Three strictly correlated electrons in a row of two model atoms

On a continuous line, the density ρ is a sum of normalized peaks, with weights 1.5 for exp(−|x|) and 1.5 for exp(−2|x − 4|). Pairs at distance d repel with w = 1/d − 1/√(d² + 16). V is the least mean repulsion of any plan, a joint distribution of the three positions with density ρ.

Bounds on the repulsion are rounded outwards (lower ones down, upper ones up), but the terms of a sum to the nearest. Gaps come from the printed numbers.

Let N(x) be the mean number to the left of x. For falling, convex w, Seidl's plan is optimal (Colombo, De Pascale and Di Marino): draw t uniformly from (0, 1), and put the electrons where N(x) = t, t + 1 and t + 2. It keeps the count in every interval as steady as whole numbers allow. Here the electrons' territories meet at x = 0.40 and 3.81.

To bound its energy, cut t into K equal slices. Since w is convex, a pair's mean repulsion in a slice is at least w at its mean distance (Jensen), and at most the chord of w there, drawn across all distances that the positions' ranges allow (w at the least, if they are unbounded). For K = 5, with the chords from unrounded positions:
t | ranges of the positions | mean positions | repulsion ≥ | ≤
0 to 0.2 | −∞ to −1.32, 0.40 to 0.91, 3.81 to 3.98 | −2.32, 0.64, 3.90 | 0.1369 + 0.0255 + 0.1130 ≥ 0.275 | 0.507
0.2 to 0.4 | −1.32 to −0.63, 0.91 to 1.91, 3.98 to 4.12 | −0.936, 1.339, 4.046 | 0.2222 + 0.0442 + 0.1624 ≥ 0.428 | 0.511
0.4 to 0.6 | −0.63 to −0.22, 1.91 to 3.13, 4.12 to 4.33 | −0.412, 2.611, 4.217 | 0.1313 + 0.0526 + 0.3907 ≥ 0.574 | 0.736
0.6 to 0.8 | −0.22 to 0.07, 3.13 to 3.58, 4.33 to 4.68 | −0.072, 3.384, 4.482 | 0.1002 + 0.0546 + 0.6697 ≥ 0.824 | 0.951
0.8 to 1 | 0.07 to 0.40, 3.58 to 3.81, 4.68 to ∞ | 0.227, 3.704, 5.196 | 0.0989 + 0.0445 + 0.4360 ≥ 0.579 | 1.076

Averaging over the slices, with the last upper bound standing for V in gap/V:
K | V ≥ | V ≤ | gap/V | time
1 | 0.441 | no bound | – | <0.01 s
2 | 0.520 | 1.907 | 249% | 0.01 s
5 | 0.5360 | 0.7562 | 40% | 0.02 s
20 | 0.5542 | 0.5727 | 3.3% | 0.07 s
100 | 0.55636 | 0.55770 | 0.24% | 0.3 s
500 | 0.556546 | 0.556666 | 0.022% | 1 s

The dual certificate is the Kantorovich potential u, whose slope at x is the leftward force from the other electrons when one is at x. With u(−∞) = 0, uncertified and from unrounded positions:
x | ρ | N(x) | the others | u′ | u
−4 | 0.014 | 0.014 | 0.4, 3.8 | 0.035 | 0.073
−3 | 0.037 | 0.037 | 0.5, 3.8 | 0.067 | 0.122
−2 | 0.10 | 0.102 | 0.6, 3.9 | 0.133 | 0.218
−1 | 0.28 | 0.276 | 1.2, 4.0 | 0.205 | 0.394
0 | 0.75 | 0.750 | 3.5, 4.6 | 0.086 | 0.531
1 | 0.28 | 1.226 | −1.2, 4.0 | −0.096 | 0.532
2 | 0.13 | 1.412 | −0.6, 4.1 | 0.073 | 0.502
3 | 0.24 | 1.564 | −0.3, 4.3 | 0.521 | 0.760
4 | 1.5 | 2.236 | −1.2, 1.0 | −0.109 | 1.266
5 | 0.21 | 2.893 | 0.2, 3.7 | −0.599 | 0.625
6 | 0.029 | 2.984 | 0.4, 3.8 | −0.198 | 0.270

Moving the peaks, with their shapes fixed (K = 200):
centres | V ≥ | V ≤
0, 2 | 1.07233 | 1.07286
0, 3 | 0.73123 | 0.73173
0, 6 | 0.41893 | 0.41938
0, 8 | 0.37716 | 0.37763